Four strictly correlated electrons in a Gaussian dot

In the continuous plane, four electrons have a density ρ ∝ exp(−r²). Pairs at distance d repel with w = 1/d. V is the least mean repulsion of any plan, a joint distribution of the 4 positions with density ρ.

Bounds on V and on integrals are rounded outwards (lower ones down, upper ones up), and percentages come from the printed numbers. The tangent's constant term is rounded down.

For a closed-form bound, project each position stereographically to a unit vector X in three dimensions, with r = 0.82 on the equator. Then 1/d = cc′/|X − X′| for c² = 1.64/(0.6724 + r²). By its tangent in |X − X′|² near 1.65², 1/|X − X′| is at least 0.6864 + 0.2226 X·X′. The pair sums are squares of Σc and ΣcX less self-terms, and a mean square is at least the squared mean. With ∫ρc ≥ 4.378, ∫ρc² ≤ 5.064 and |∫ρcX| ≥ 0.64, this gives V ≥ ½[0.6864(4.378² − 5.064) + 0.2226(0.64² − 5.064)] ≥ 4.32.

Upper bounds. The mean number N(r) within r is 1, 2, … at r = 0.536, 0.833, 1.18. Cut ρ into 1600 thin annuli of equal weight, deal them into 400 equally likely configurations, optimize each one's angles and rotate it at random. Placing electrons at N(r) = t, 1 + t, 2 + t, … for 0 < t < 1 gives V ≤ 4.45163, the zigzag t, 2 − t, 2 + t, 4 − t gives 4.37242, and annealing the deal gives 4.36026 (3 s).

Lower bounds. Suppose w ≥ g = u(r) + u(r′) + Σ_{l≤L} K_l(r, r′) cos lθ at all radii and mutual angles θ, where each kernel K_l is positive semidefinite. Summed over all pairs and self-pairs, its term is a sum of squared multipole moments, which average at least those of ρ (zero for l > 0). So V ≥ 3∫ρu + ½∬ρρK₀ − ½Σ∫ρK_l(r, r). A semidefinite program finds g in 18 radial splines, and interval arithmetic checks it everywhere, lowering it slightly where needed. Gaps to the best plan are relative to its repulsion:
L | unknowns | V ≥ | gap | time | g at r = r′ = 0.83
0 | 171 | 3.72142 | 15% | 4 s | 0.602
1 | 342 | 4.32725 | 0.76% | 4 s | 0.830 + 0.275 cos θ
2 | 513 | 4.35920 | 0.024% | 5 s | 0.901 + 0.356 cos θ + 0.057 cos 2θ
3 | 684 | 4.35935 | 0.021% | 6 s | 0.902 + 0.358 cos θ + 0.058 cos 2θ
Terms of g under 0.0005 in size are left out.

So 4.35935 ≤ V ≤ 4.36026. What follows is uncertified.

The bound's derivative approximates the Kantorovich potential v = δV/δρ; a trap −v would balance the repulsion. The last three columns are averages over the best plan, for an electron at r and for the count within r:
r | N(r) | ρ | v − v(1.7) | r² × outward force | distance to nearest neighbour | count's variance
0.23 | 0.21 | 1.2 | 1.87 | 0.05 | 1.0 | 0.16
0.4 | 0.59 | 1.1 | 1.68 | 0.21 | 1.0 | 0.24
0.54 | 1.01 | 0.95 | 1.49 | 0.43 | 1.0 | 0.03
0.66 | 1.41 | 0.82 | 1.31 | 0.65 | 1.0 | 0.24
0.77 | 1.79 | 0.70 | 1.14 | 0.91 | 1.0 | 0.18
0.89 | 2.19 | 0.58 | 0.956 | 1.21 | 1.1 | 0.26
1 | 2.53 | 0.47 | 0.793 | 1.45 | 1.1 | 0.26
1.2 | 3.05 | 0.30 | 0.521 | 1.81 | 1.1 | 0.05
1.4 | 3.44 | 0.18 | 0.286 | 2.12 | 1.3 | 0.25
1.7 | 3.78 | 0.071 | 0 | 2.43 | 1.6 | 0.17

How closely the rounded series for g follow w at r = r′ = 0.83:
θ | w | L = 1 | L = 2 | L = 3
15° | 4.615 | 1.096 | 1.294 | 1.298
30° | 2.328 | 1.068 | 1.238 | 1.241
45° | 1.574 | 1.024 | 1.153 | 1.155
60° | 1.205 | 0.968 | 1.051 | 1.052
75° | 0.990 | 0.901 | 0.944 | 0.944
90° | 0.852 | 0.830 | 0.844 | 0.844
105° | 0.759 | 0.759 | 0.759 | 0.759
120° | 0.696 | 0.693 | 0.695 | 0.694
150° | 0.624 | 0.592 | 0.621 | 0.621
180° | 0.602 | 0.555 | 0.602 | 0.602

Each program's dual is a relaxed pair distribution. In any plan 4 + 2⟨Σ_{i<j} cos lθ⟩ is a mean square, but these distributions need to keep it nonnegative only for l ≤ L:
l | L = 1 | L = 2 | L = 3 | plan
1 | 0.2 | 0.3 | 0.3 | 0.3
2 | −5 | 0.3 | 0.3 | 0.2
3 | 12 | 3 | 3 | 2.8
4 | 6 | 9 | 9 | 8
5 | −3 | 0.8 | 0.7 | 2.6
6 | 7 | 5 | 4 | 3

Some of the plan's configurations, as radii and angles from the outermost, with their repulsion before rounding:
1.2 at 0°, 1.2 at 140°, 0.83 at 250°, 0.16 at 68°: repulsion 4.42
1.3 at 0°, 1.1 at 157°, 0.74 at 259°, 0.28 at 68°: repulsion 4.42
1.5 at 0°, 0.97 at 165°, 0.69 at 267°, 0.37 at 67°: repulsion 4.41
1.7 at 0°, 0.88 at 170°, 0.63 at 274°, 0.44 at 64°: repulsion 4.30
1.5 at 0°, 0.98 at 179°, 0.53 at 278°, 0.51 at 80°: repulsion 4.43